Landau levels with both Rashba and Dresselhaus coupling

An electron in the continuum plane has H = ½π² + 0.4(σ_xπ_y − σ_yπ_x) + 0.1(σ_xπ_x − σ_yπ_y) − 0.25σ_z, with π = p + ½(−y, x) for a field B = 1, Pauli matrices σ and ħ = m = e = 1. With n the Landau index, the parity (−1)ⁿσ_z is conserved. Enclose E, the lowest Landau level of parity −1.

Bounds, including intermediate ones, are rounded outwards (lower ones down, upper ones up). Relative gaps and percentages come from the printed numbers.

The state (n, σ_z) has energy (n + ½) − 0.25σ_z. The Rashba term joins (n, ↑) to (n + 1, ↓), with the squared element 2·1·0.4²(n + 1) = 0.32(n + 1). The Dresselhaus term joins (n, ↓) to (n + 1, ↑), with 0.02(n + 1). The sector is a chain with energies aᵢ and bonds bᵢ from i to i + 1:
i | n, spin | aᵢ | bᵢ²
0 | 0, ↓ | 0.75 | 0.02
1 | 1, ↑ | 1.25 | 0.64
2 | 2, ↓ | 2.75 | 0.06
3 | 3, ↑ | 3.25 | 1.28
4 | 4, ↓ | 4.75 | 0.1
5 | 5, ↑ | 5.25 | 1.92
6 | 6, ↓ | 6.75 | 0.14
7 | 7, ↑ | 7.25 | 2.56

Completing the square on the lowering operator leaves 0.5 − 0.25 − 0.32 = −0.07 for ↑ and 0.5 + 0.25 − 0.02 = 0.73 for ↓, so H ≥ −0.07.

Cutting the chain gives upper bounds. For lower bounds, Cauchy–Schwarz trades each bond b of the tail for shifts −w and −b²/w of its two sites. If the tail then stays above ε, there are at most as many levels below ε as negative pivots dᵢ = aᵢ − ε − bᵢ²/dᵢ₊₁.

Keep 3 sites, with w alternating between 0.027 and 0.32 from b₂ on. Site 3 becomes 3.25 − 0.32 − 0.06/0.027 ≥ 0.70777, and site 4 becomes 4.75 − 0.027 − 1.28/0.32 ≥ 0.72300. Every two sites these rise by 0.52 and 0. At ε = 0.67410:
  d₂ = 2.0759 − 0.027 ≈ 2.0489
  d₁ = 0.5759 − 0.64/2.0489 ≈ 0.2635373
  d₀ = 0.0759 − 0.02/0.2635373 ≈ 0.0000094
With no negative pivots, E ≥ 0.67410. The plain cut at ε = 0.67498 has
  d₂ = 2.07502
  d₁ = 0.57502 − 0.64/2.07502 ≈ 0.2665892
  d₀ = 0.07502 − 0.02/0.2665892 ≈ −0.0000018
With one negative pivot, E ≤ 0.67498.

Keep 6 sites, with w alternating between 0.32 and 0.023 from b₅ on. Site 6 becomes 6.75 − 0.023 − 1.92/0.32 ≥ 0.727000000, and site 7 becomes 7.25 − 0.32 − 0.14/0.023 ≥ 0.843043478. Every two sites these rise by 0 and 0.26. At ε = 0.674121939:
  d₅ = 4.575878061 − 0.32 ≈ 4.2558781
  d₄ = 4.075878061 − 0.1/4.2558781 ≈ 4.052381147
  d₃ = 2.575878061 − 1.28/4.052381147 ≈ 2.2600143864
  d₂ = 2.075878061 − 0.06/2.2600143864 ≈ 2.04932955743
  d₁ = 0.575878061 − 0.64/2.04932955743 ≈ 0.26358080374
  d₀ = 0.075878061 − 0.02/0.26358080374 ≈ 0.0000000012
With no negative pivots, E ≥ 0.674121939. The plain cut at ε = 0.674121990 has
  d₅ = 4.57587801
  d₄ = 4.07587801 − 0.1/4.57587801 ≈ 4.05402428056
  d₃ = 2.57587801 − 1.28/4.05402428056 ≈ 2.26014235786
  d₂ = 2.07587801 − 0.06/2.26014235786 ≈ 2.04933100963
  d₁ = 0.57587801 − 0.64/2.04933100963 ≈ 0.26358097404
  d₀ = 0.07587801 − 0.02/0.26358097404 ≈ −0.00000000082
With one negative pivot, E ≤ 0.674121990.

In exact arithmetic, with gaps relative to the cyclotron energy 1:
sites | first w | lower | upper | relative gap | seconds
1 | 0.078 | 0.671 | 0.751 | 0.080 | 0.03
2 | 0.32 | 0.672 | 0.713 | 0.041 | 0.04
3 | 0.027 | 0.67410 | 0.67498 | 8.8e-4 | 0.03
4 | 0.32 | 0.67412 | 0.67423 | 1.1e-4 | 0.04
5 | 0.024 | 0.67412192 | 0.67412265 | 7.3e-7 | 0.04
6 | 0.32 | 0.674121939 | 0.674121990 | 5.1e-8 | 0.04

The eigenstate's weights on sites 0 to 5 are about 0.7506, 0.2160, 0.0329, 3.9e-4, 3.0e-5 and 1.7e-7 (uncertified). They give ⟨σ_z⟩ ≈ −0.567. Second-order perturbation theory from site 0 gives 0.75 − 0.02/0.5 ≈ 0.7100, which is above the best upper bound by 3.6% of 1.

The first three levels of each parity:
parity | level | lower | upper
+1 | 1 | 0.05847 | 0.05848
+1 | 2 | 1.65782 | 1.65783
+1 | 3 | 2.03859 | 2.03860
−1 | 1 | 0.67412 | 0.67413
−1 | 2 | 0.97308 | 0.97309
−1 | 3 | 2.56369 | 2.56370
The ground level has parity +1, and the first gap lies between 0.61564 and 0.61566, against 0.5 without spin–orbit coupling.